Lower bounds from spin-reflection positivity for a 16-site piece of the square lattice in the attractive Hubbard model

The sites, with one orbital each, lie on a square grid:

 1   2   3   4   5
 6   7   8       9
    10  11  12  13
            14  15  16

The 20 nearest-neighbour bonds are 1–2–3–4–5, 6–7–8, 10–11–12–13, 14–15–16, 1–6, 2–7, 3–8, 5–9, 7–10, 8–11, 9–13, 12–14 and 13–15. The Hamiltonian is H = −t Σ hᵢⱼ + U Σ nᵢ↑nᵢ↓, where hᵢⱼ = Σσ (c†ᵢσ cⱼσ + h.c.) hops along a bond. Here t = 1 and U = −1, so energies are in units of t.

E(N) is the lowest energy of this finite lattice model with N electrons. We certify E(4) and its even neighbours.

Bounds are rounded outwards (lower ones down, upper ones up), unless marked ≈. Differences and percentages come from the printed numbers.

Every multiplet of 4 electrons has a state with two of each spin. Its amplitudes form a 120×120 matrix W, indexed by the up and down occupations a and b. H acts as L(W) = TW + WT + D∘W, where T is the one-body operator for two spinless fermions, ∘ multiplies entries and D(a, b) = −a·b. So D is minus a Gram matrix.

Replacing a Hermitian W by |W| can't raise that term and changes no other, so some lowest state has W₀ ⪰ 0 (Lieb). If W ≻ 0 and L(W) ⪰ eW, then E(4) tr(W₀W) = tr(W₀L(W)) ≥ e tr(W₀W). This matrix form of Barta's bound needs only 120×120 factorizations for 14,400 amplitudes. The one-electron levels are ±2.780, ±2.334, ±1.695, ±1.480, ±1.066, ±0.699, ±0.369 and 0 (twice). W = 1 has L(W) = 2T − 2, so the lowest two give e ≈ 2×(−5.114) − 2 = −12.228. The best determinant found gives −10.57427 and a converged Lanczos vector −10.63062. Errors below are measured from the latter, as shares of the correlation energy between the two, 0.05635.

The matrix exp(−βT) is a number-projected BCS state, and multiplying its entries by exp(−gD), a Gutzwiller factor, keeps it positive. With tr W² = 1 and δ = 10⁻⁷ added to the diagonal, the largest e and the Rayleigh quotient bracket E(4) (a dash is below −100):

β | g = 0 | g = 0.05 | g = 0.1 | g = 0.2 | g = 0.3
0.3 | [−11.29, −6.5] | [−11.31, −6.4] | [−11.34, −6.2] | [−11.39, −5.9] | [−11.43, −5.6]
0.5 | [−11.02, −8.2] | [−11.04, −8.1] | [−11.06, −7.9] | [−11.11, −7.6] | [−11.16, −7.3]
0.7 | [−12.9, −9.1] | [−10.89, −9.0] | [−10.91, −8.9] | [−10.95, −8.7] | [−11.00, −8.4]
1.5 | [–, −10.28] | [−29, −10.29] | [−12.5, −10.28] | [−10.723, −10.23] | [−10.76, −10.13]
3 | [–, −10.552] | [−39, −10.575] | [−22, −10.589] | [−15.1, −10.590] | [−13.1, −10.549]
10 | [–, −10.567] | [−62, −10.591] | [−42, −10.607] | [−35, −10.615] | [−33, −10.583]

The best lower bound here, at β = 1.5 and g = 0.2, errs by 164%, and the best upper bound, at β = 10 and g = 0.2, by 28%. The latter state's own lower bound is worse than that of W = 1. Lanczos vectors grown from W = 1 needn't be positive, so δ is tuned for their lower bounds.

steps | least eigenvalue of W | δ | E(4) ≥ | error | E(4) ≤ | error
4 | −0.05 | 0.1 | −11.07 | 780% | −9.023 | >1000%
8 | −0.03 | 0.1 | −10.79 | 283% | −10.519 | 198%
12 | −0.005 | 0.1 | −10.79 | 283% | −10.6278 | 5.0%
16 | −2×10⁻⁴ | 0.01 | −10.718 | 155% | −10.63055 | 0.12%
24 | −8×10⁻⁸ | 3×10⁻⁴ | −10.6400 | 17% | −10.63061 | 0.018%

After 68 Lanczos steps, W's eigenvalues begin 0.993, 0.061, 0.055, 0.048 and 0.043. With δ = 10⁻⁷ it proves −10.63063 ≤ E(4) ≤ −10.63062, in 0.06 s. Other sectors go the same way.

N | size of W | free electrons | E(N) ≥ | E(N) ≤ | E(N) − E(N − 2)
2 | 16 | −5.560 | −5.7101 | −5.7100 | –
4 | 120 | −10.228 | −10.6307 | −10.6306 | [−4.9207, −4.9205]
6 | 560 | −13.618 | −14.3764 | −14.3763 | [−3.7458, −3.7456]

So at N = 4 the next pair costs 1.1747 to 1.1751 more than the last, against 1.278 for free electrons.